Density-matrix bounds for 1,2-dithiete (C₂H₂S₂) as its C–S bonds stretch, (8e, 8o)

The model geometry is planar C2v, with these bond lengths in Å: C1–C2 1.35; C1–S2, C2–S1 1.76; S1–S2 2.12; C1–H1, C2–H2 1.08. Angle: H1–C1–C2 132°. From there C1–S2 and C2–S1 are set to r = 1.6, 1.76, 1.9, 2.1, 2.3, 2.5 and 2.7 Å, with the other exactly given coordinates fixed. At each point H is the Coulomb Hamiltonian of 8 electrons in the 8 natural orbitals of a ¹A₁ CASSCF/6-31G solution, with 19 inner orbitals (8 a₁, 2 a₂, 2 b₁, 7 b₂) kept full. This finite model is defined by its integrals in double precision, and its lower bounds say nothing about the continuum.

Orbitals at 1.76 Å (C2v labels; main atomic weights):
1 (a₁): mixed; S 3p 56%, C 2p 38%
2 (b₂): mixed; S 3p 56%, C 2p 30%
3 (a₁): σ(S1–S2); S 3p 93%
4 (b₁): π(C1–C2); C 2p 98%
5 (a₂): π*(C1–C2); C 2p 93%
6 (b₂): σ*(S1–S2); S 3p 92%
7 (a₁): σ*(C–S); S 3p 42%, C 2p 33%
8 (b₂): σ*(C–S); S 3p 38%, C 2p 36%

E(r) is H's lowest singlet eigenvalue, in millihartree (mEh) from −871.741 hartree. The correlation energy will mean its depth below the restricted Hartree–Fock solution of H that is reached from Φ, the closed-shell determinant of these orbitals with most weight in that state. How do the lower bounds hold up along this path, and do MP2 or coupled cluster fall below them?

Energy bounds are rounded outwards (lower ones down, upper ones up), and MP2, CCSD and CCSD(T) energies towards E. The bounds' gaps, and the percentages that follow, come from the printed numbers.

⟨H⟩ is linear in the one- and two-electron density matrices (the moments), so its minimum under conditions that every state obeys is a lower bound, here certified in interval arithmetic. The minimizing moments are called the optimum. With annihilators a, occupations n = a†a and their total N, ⟨B†B⟩ ≥ 0 for any linear combination B of monomials aa (D), a†a† (Q) or a†a (G). For aaa (T1) or a†aa (T2), the three-electron terms cancel in ⟨B†B + BB†⟩ ≥ 0. The moments are spin-invariant, and obey the sum rules ⟨X(N − 8)⟩ = ⟨XS_z⟩ = 0 for X = 1 or a†a.

Full CI gives the trial state Ψ (¹A₁), which is numerically exact, so the gaps below are the lower bounds' own slack.
r | natural occupations | weight of Φ | correlation energy | E ≤
1.6 Å | 1.98 1.98 1.94 1.92 0.08 0.06 0.02 0.02 | 0.91 | 89.9 | −34.139
1.76 Å | 1.97 1.97 1.94 1.91 0.09 0.06 0.03 0.03 | 0.90 | 101 | −102.136
1.9 Å | 1.96 1.95 1.94 1.91 0.09 0.06 0.05 0.04 | 0.88 | 113 | −114.228
2.1 Å | 1.94 1.93 1.91 1.90 0.10 0.09 0.07 0.05 | 0.85 | 132 | −95.415
2.3 Å | 1.94 1.89 1.89 1.84 0.16 0.11 0.10 0.06 | 0.80 | 154 | −60.75
2.5 Å | 1.94 1.88 1.84 1.66 0.35 0.15 0.12 0.06 | 0.69 | 184 | −26.86
2.7 Å | 1.93 1.87 1.81 1.15 0.84 0.19 0.13 0.07 | 0.45 | 246 | −12.29

Lower bounds, with each gap as a share of the correlation energy:
r | DQ | DQG | DQG+T1 | DQG+T1+T2
1.6 Å | −900 (963%) | −42.55 (9.4%) | −36.47 (2.6%) | −34.520 (0.42%)
1.76 Å | −1261 (1147%) | −112.08 (9.8%) | −105.14 (3.0%) | −102.703 (0.56%)
1.9 Å | −1467 (1197%) | −125.77 (10%) | −118.13 (3.5%) | −115.061 (0.74%)
2.1 Å | −1651 (1178%) | −109.64 (11%) | −101.12 (4.3%) | −96.795 (1.0%)
2.3 Å | −1760 (1103%) | −78.39 (11%) | −68.68 (5.1%) | −62.80 (1.3%)
2.5 Å | −1830 (980%) | −49.3 (12%) | −36.96 (5.5%) | −29.47 (1.4%)
2.7 Å | −1877 (758%) | −35.2 (9.3%) | −22.96 (4.3%) | −14.91 (1.1%)
mean seconds | 0.2 | 0.3 | 0.7 | 2.9

Next is the DQG optimum, uncertified. An eigenvalue is the least value of a condition's mean square over B with coefficients of norm 1 (– if above −10⁻⁵).
r | DQG gap | largest difference from Ψ's occupations | T1 eigenvalue | T2 eigenvalue | gap closed by T1
1.6 Å | 8.411 | 0.0054 | −0.0075 | −0.011 | 72%
1.76 Å | 9.944 | 0.0080 | −0.0093 | −0.015 | 70%
1.9 Å | 11.542 | 0.012 | −0.011 | −0.018 | 66%
2.1 Å | 14.225 | 0.021 | −0.013 | −0.024 | 60%
2.3 Å | 17.64 | 0.043 | −0.017 | −0.031 | 55%
2.5 Å | 22.44 | 0.079 | −0.029 | −0.038 | 55%
2.7 Å | 22.91 | 0.092 | −0.034 | −0.039 | 53%

At 1.76 Å, Ψ has the leading weights |22220000⟩ 0.900, |22202000⟩ 0.035, |22020200⟩ 0.023 (digits are occupations of that point's natural orbitals, in order). The DQG optimum violates T2, for example on orbitals 2 [mixed], 4 [π(C1–C2)], 5 [π*(C1–C2)] and 7 [σ*(C–S)]. Take B₁ = a†₇↓a₅↑a₂↑ and B₂ = a†₅↓a₅↑a₄↑ (braces are anticommutators).
rounded mean of | Ψ | DQG
{B₁†, B₁} = n₂↑n₅↑(1−n₇↓) + (1−n₂↑)(1−n₅↑)n₇↓ = n₇↓ + n₂↑n₅↑ − n₂↑n₇↓ − n₅↑n₇↓ | 0.047 | 0.038
{B₂†, B₂} = n₄↑n₅↑(1−n₅↓) + (1−n₄↑)(1−n₅↑)n₅↓ | 0.002 | −0.001
{B₁†, B₂} = −[n₅↑ + (1−n₅↑)]a†₂↑a†₅↓a₇↓a₄↑ = −a†₂↑a†₅↓a₇↓a₄↑ | 0.008 | 0.011
The last column's −0.001 for B₂ is already impossible, and the cross term makes it worse. For B = B₁ − 3B₂, ⟨B†B + BB†⟩ = 0.038 − 9×0.001 − 6×0.011 = −0.037, against 0.017 in Ψ. Alone, this 2×2 block gives E ≥ −111.82, closing 2.6% of the gap.

That optimum also violates T1, for example on orbitals 2 [mixed], 4 [π(C1–C2)], 5 [π*(C1–C2)] and 7 [σ*(C–S)]. Take B₁ = a₅↓a₅↑a₂↑ and B₂ = a₇↓a₅↑a₄↑.
rounded mean of | Ψ | DQG
{B₁†, B₁} = n₂↑n₅↑n₅↓ + (1−n₂↑)(1−n₅↑)(1−n₅↓) = 1 − n₂↑ − n₅↑ − n₅↓ + n₂↑n₅↑ + n₂↑n₅↓ + n₅↑n₅↓ | 0.050 | 0.042
{B₂†, B₂} = n₄↑n₅↑n₇↓ + (1−n₄↑)(1−n₅↑)(1−n₇↓) | 0.002 | −0.001
{B₁†, B₂} = [n₅↑ + (1−n₅↑)]a†₂↑a†₅↓a₇↓a₄↑ = a†₂↑a†₅↓a₇↓a₄↑ | −0.008 | −0.011
The last column's −0.001 for B₂ is already impossible, and the cross term makes it worse. For B = B₁ + 3B₂, ⟨B†B + BB†⟩ = 0.042 − 9×0.001 − 6×0.011 = −0.033, against 0.020 in Ψ. Alone, this 2×2 block gives E ≥ −111.86, closing 2.2% of the gap.

At 2.7 Å, where the DQG gap is largest in mEh, Ψ has the leading weights |22220000⟩ 0.452, |22202000⟩ 0.308, |22111100⟩ 0.093. The DQG optimum violates T1, for example on orbitals 1 [σ(S1–S2)], 5 [mixed] and 8 [σ*(S1–S2)]. For B = a₈↑a₅↑a₁↑, {B†, B} = n₁↑n₅↑n₈↑ + (1−n₁↑)(1−n₅↑)(1−n₈↑) = 1 − n₁↑ − n₅↑ − n₈↑ + n₁↑n₅↑ + n₁↑n₈↑ + n₅↑n₈↑ has the mean 0.001 in Ψ, but −0.008 in that optimum. Alone, this inequality gives E ≥ −34.9, closing 1.3% of the gap.

That optimum also violates T2, for example on orbitals 2 [π(C1–C2)], 5 [mixed] and 7 [π*(C1–C2)]. For B = a†₅↓a₇↑a₂↑, {B†, B} = n₂↑(1−n₅↓)n₇↑ + (1−n₂↑)n₅↓(1−n₇↑) = n₅↓ − n₂↑n₅↓ + n₂↑n₇↑ − n₅↓n₇↑ has the mean 0.004 in Ψ, but −0.017 in that optimum. Alone, this inequality gives E ≥ −34.9, closing 1.3% of the gap.

MP2, CCSD (iterated from the CISD amplitudes) and CCSD(T) are floating-point values for the same H, on the restricted Hartree–Fock solution that Φ relaxes to. A value below a lower bound is marked with the first rung that shows it. A ? means that the printed bounds do not decide. Unmarked values lie above E.
r | HOMO–LUMO gap (hartree) | MP2 | CCSD | CCSD(T)
1.6 Å | 0.50 | −5.9 | −33.77 | −33.91
1.76 Å | 0.53 | −69.5 | −101.66 | −101.88
1.9 Å | 0.55 | −77.2 | −113.60 | −113.89
2.1 Å | 0.52 | −51.2 | −94.43 | −94.91
2.3 Å | 0.42 | −7.4 | −59.28 | −60.10
2.5 Å | 0.32 | 40.0 | −25.10 | −27.18 ?
2.7 Å | 0.22 | 45.1 | −16.6 < DQG+T1+T2 | −16.6 < DQG+T1+T2
CCSD is below this H's exact energy at 2.7 Å, by at least −14.91 − (−16.6) = 1.69 mEh (0.69% of the correlation energy). CCSD(T) is below this H's exact energy at 2.7 Å, by at least −14.91 − (−16.6) = 1.69 mEh (0.69% of the correlation energy).

One point's lower bound and another's upper bound enclose E(2.7 Å) − E(1.9 Å), which the trial energies put at 101.938.
conditions | at least | at most | width over that
DQG | −35.2 − (−114.228) = 79.028 | −12.29 − (−125.77) = 113.48 | 34%
DQG+T1 | −22.96 − (−114.228) = 91.268 | −12.29 − (−118.13) = 105.84 | 14%
DQG+T1+T2 | −14.91 − (−114.228) = 99.318 | −12.29 − (−115.061) = 102.771 | 3.4%
DQG proves that 1.9 Å is the lowest of these points in this orbital space, whereas DQ cannot rule out 1.6 Å, 1.76 Å, 2.1 Å, 2.3 Å, 2.5 Å or 2.7 Å. That order need not hold for the real molecule.